Temple and Schur bounds for Fe₄ as a sulfide-bridged cubane

Site 1 is Fe³⁺ (s = 5/2); sites 2, 3, 4 are Fe²⁺ (s = 2). H = Σ J Sᵢ·Sⱼ over 6 bonds (model values, cm⁻¹):
J = 250 on 1–4
J = 150 on 1–2, 1–3
J = 55 on 3–4
J = 50 on 2–3, 2–4
Bound E(S), the lowest energy of total spin S, and find the ground state's spin.

Bounds are rounded outwards (lower ones down, upper ones up), and the squared elements w and the terms of Schur's sum are rounded up. Errors and differences come from the printed numbers.

With S(…) summing spins, H is H₀ = 55 S₃·S₄ + 50 S₂·S(3,4) + 150 S₁·S(2,3,4) plus V = 100 S₁·S₄. If S(3,4) and S(2,3,4) have spins a and b, H₀ has Kambe's levels ε = 2.5 a(a+1) − 50 b(b+1) + 75 S(S+1) − 1136.25. Also 100 S₁·S₄ ≥ −100×2×(5/2 + 1) = −700.

By Weyl, a sector's nth level is at least its nth ε − 700; ρ is this bound for n = 2. Its first Kambe state has ⟨H⟩ = η ≥ E, where each bond of V adds J × projection factors × the dot product of the groups it joins. V's squared elements w to other states follow from 6j symbols, and only nonzero ones are listed. Temple gives E ≥ η − Σw/(ρ − η) if η < ρ. The Schur complement gives E ≥ L if L < ρ and Σ w/(ε − 700 − L) ≤ η − L.

S = 7/2, 18 multiplets: (a, b) = (4, 6) at ε = −2005, (3, 5) at −1425, (4, 5) at −1405, (2, 4) at −940, …
  η = −2005 + 100×(1/3)×(−35/2) = −7765/3, between −2588.34 and −2588.33, and ρ = −2125.
  To (3, 5) at −1425: w = 100²×455/264 < 17235
  To (4, 5) at −1405: w = 100²×455/792 < 5745
  Temple: E ≥ −2588.34 − 22980/463.33 ≥ −2638.0.
  Schur: L = −2633.2 works, as 17235/508.2 + 5745/528.2 ≤ 33.92 + 10.88 = 44.8 ≤ 44.86.

S = 5/2, 18 multiplets: (a, b) = (3, 5) at ε = −1950, (4, 5) at −1930, (2, 4) at −1465, (3, 4) at −1450, …
  η = −1950 + 100×(3/10)×(−15) = −2400, and ρ = −2630.
  To (4, 5) at −1930: w = 100²×3/4 = 7500
  To (2, 4) at −1465: w = 100²×55/21 < 26191
  To (3, 4) at −1450: w = 100²×11/24 < 4584
  To (4, 4) at −1430: w = 100²×1/168 < 59.53
  Temple fails, as η ≥ ρ.
  Schur: L = −2666.6 works, as 7500/36.6 + 26191/501.6 + 4584/516.6 + 59.53/536.6 ≤ 204.92 + 52.22 + 8.88 + 0.12 = 266.14 ≤ 266.6. Weyl's −2650 is better.

S = 3/2, 15 multiplets: (a, b) = (2, 4) at ε = −1840, (3, 4) at −1825, (4, 4) at −1805, (1, 3) at −1450, …
  η = −1840 + 100×(1/4)×(−25/2) = −2152.5, and ρ = −2525.
  To (3, 4) at −1825: w = 100²×125/56 < 22322
  To (1, 3) at −1450: w = 100²×81/32 < 25313
  To (2, 3) at −1440: w = 100²×135/448 < 3014
  To (3, 3) at −1425: w = 100²×9/392 < 229.6
  Temple fails, as η ≥ ρ.
  Schur: L = −2585.7 works, as 22322/60.7 + 25313/435.7 + 3014/445.7 + 229.6/460.7 ≤ 367.75 + 58.1 + 6.77 + 0.5 = 433.12 ≤ 433.2. Weyl's −2540 is better.

Diagonalization certifies −2615.663 ≤ E(7/2) ≤ −2615.662. Errors from that upper end, relative to η − E ≈ −2588.33 + 2615.662 = 27.332, with Schur and Ritz keeping the lowest Kambe states exactly:
  Weyl: ≥ −2705 (327%)
  Temple: ≥ −2638.0 (82%)
  1 state: ≥ −2633.2 (64%), ≤ −2588.33 (100%)
  2 states: ≥ −2618.6 (11%), ≤ −2608.8 (25%)
  3 states: ≥ −2616.53 (3.2%), ≤ −2614.2 (5.3%)
  5 states: ≥ −2615.710 (0.18%), ≤ −2615.55 (0.41%)
  9 states: ≥ −2615.664 (<0.01%), ≤ −2615.660 (<0.01%)
Second-order perturbation theory, −2588.33 − 17235/580 − 5745/600 ≈ −2627.6, is too low by 44% of η − E.

For other spins Weyl gives E(1/2) ≥ −2375 from (1, 3), E(9/2) ≥ −2030 from (4, 6), E(11/2) ≥ −1205 from (4, 6), and no less for the rest. That leaves S = 5/2 and 7/2 open. With every sector diagonalized, E(7/2) ≤ −2615.662 and any other spin has E ≥ −2561.03, so 7/2 is lowest, by at least 54.632 cm⁻¹.